When do the charges 1 and −3 bind the state (1,1,1)?

An electron in ℝ³ has H = −½Δ − 1/r_A + 3/r_B in atomic units, with A and B fixed R apart. In ξ = (r_A+r_B)/R and η = (r_B−r_A)/R, that state has axial angular momentum m = 1, one node in ξ and one node in η. We enclose the critical distance R* beyond which its energy E is negative.

Bounds are rounded outwards (lower ones down, upper ones up). Gaps and percentages come from the printed bounds, and the last table's shares are rounded down.

Far apart it is A's n = 4 parabolic state with n₁ = 1 and n₂ = 1, and E ≈ −1/32 + 3/R, whose first two terms cancel at R = 96. By scaling, a level once bound stays so as R grows. At zero energy, 2r_Ar_B·H splits into X = −∂(ξ²−1)∂ + 1/(ξ²−1) + 2Rξ and Y = −∂(1−η²)∂ + 1/(1−η²) − 4Rη. The state is bound exactly when X's second eigenvalue α and Y's second β have α + β < 0.
Put κ² = 4R and x = κ(ξ−1). Expand in Laguerre functions, f = √x e^(−x/2) Σ cₖLₖ⁽¹⁾(x), whose squared norms go as the binomials C(k+1,1). X is the diagonal κ(2k+2) + κ²/2 + ¼, plus D†D with D = x d/dx + ½, minus 0.5κ/(x+2κ). D†D is a sum of squares, Σ ¼C(k+1,1)[k·cₖ₋₁ − (k+2)cₖ₊₁]². The last term is −1/4 plus more squares, since f²x/(x+2κ) is the minimum of (f−d)² + xd²/(2κ) over a second series d with coefficients dₖ. On series Σ (2l+1)uₗPₗ⁽¹⁾(η) of associated Legendre functions, Y has the form Σ C(l+1,2)[(2l+1)(l²+l−4R)uₗ² + 4R(l+2)(uₗ−uₗ₊₁)²]. Dropping squares lowers every eigenvalue, setting coefficients to zero raises it, and the negative pivots of Gaussian elimination count a form's negative eigenvalues. Forms are shown rounded, but their pivots come from the exact ones.

Take κ = 18.5, so R = 85.5625, and drop the squares that reach k ≥ 3 or l ≥ 13. X − 245 leaves a tail ≥ 74.1 and
−36.88c₀² + 0.25c₁² + 111.4c₂² + 0.25(2c₁)² + 0.5(c₀ − 3c₂)² + 0.25(c₀ − d₀)² + 0.5(c₁ − d₁)² + 0.75(c₂ − d₂)² + 0.01351(d₀ − d₁)² + 0.04054(d₁ − d₂)²,
with the pivots 0.264 (d₀), −36.4 (c₀), 0.553 (d₁), 1.30 (c₁), 0.787 (d₂), 116 (c₂), so α ≥ 245. Y + 245 leaves a tail ≥ 84.7 and this matrix:
l | diagonal | to l+1 | pivot
1 | 741 | −1027 | 741
2 | 3765 | −4107 | 2342
3 | 10794 | −10268 | 3593
4 | 23850 | −20535 | −5493
5 | 45375 | −35936 | 122149
6 | 78351 | −57498 | 67779
7 | 126420 | −86247 | 77643
8 | 194004 | −123210 | 98200
9 | 286425 | −169414 | 131835
10 | 410025 | −225885 | 192321
11 | 572286 | −293651 | 306979
12 | 408213 | – | 127313
With one negative pivot, β ≥ −245, so R* ≥ 85.5625.

Take κ = 19.5, so R = 95.0625, and zero the coefficients with k ≥ 3 or l ≥ 13. X − 271 leaves the form
−41.88c₀² − 5.75c₁² + 108.4c₂² + 0.25(2c₁)² + 0.5(c₀ − 3c₂)² + 0.75(2c₁)² + (3c₂)² + 0.25(c₀ − d₀)² + 0.5(c₁ − d₁)² + 0.75(c₂ − d₂)² + 0.01282(d₀ − d₁)² + 0.03846(d₁ − d₂)² + 0.07692d₂²,
with the pivots 0.263 (d₀), −41.4 (c₀), 0.551 (d₁), −1.70 (c₁), 0.863 (d₂), 122 (c₂), so α < 271. Y + 271 leaves this matrix:
l | diagonal | to l+1 | pivot
1 | 819 | −1141 | 819
2 | 4155 | −4563 | 2566
3 | 11886 | −11408 | 3772
4 | 26190 | −22815 | −8308
5 | 49665 | −39926 | 112319
6 | 85449 | −63882 | 71256
7 | 137340 | −95823 | 80069
8 | 209916 | −136890 | 95240
9 | 308655 | −188224 | 111900
10 | 440055 | −250965 | 123449
11 | 611754 | −326255 | 101554
12 | 832650 | – | −215479
With 2 negative pivots, β < −271, so R* < 95.0625.

With R tuned, longer cuts close in on R*:
Laguerre terms | Legendre terms | R* ≥ | R* < | gap/R* | time
3 | 3 | 33.3 | none | – | 10 ms
3 | 6 | 58 | 584 | 564% | 20 ms
3 | 9 | 77 | 108 | 33% | 20 ms
3 | 12 | 89.9 | 93.9 | 4.3% | 20 ms
4 | 15 | 93.176 | 93.206 | 0.032% | 20 ms
4 | 18 | 93.1966 | 93.2002 | 0.0039% | 20 ms
6 | 18 | 93.199974 | 93.200042 | 7.3×10⁻⁵% | 30 ms
The estimate 96 was 3.0% too large.

Past 93.2, separation at E < 0 encloses the energy:
R | E | share of −1/32, at least | large-R series
100 | [−0.00335, −0.00198] | 6.3% | −0.00125
120 | [−0.00665, −0.00664] | 21% | −0.00625
150 | [−0.0115, −0.0114] | 36% | −0.0113
190 | [−0.0156, −0.0155] | 49% | −0.0155
280 | [−0.0206, −0.0205] | 65% | −0.0205
470 | [−0.0249, −0.0248] | 79% | −0.0249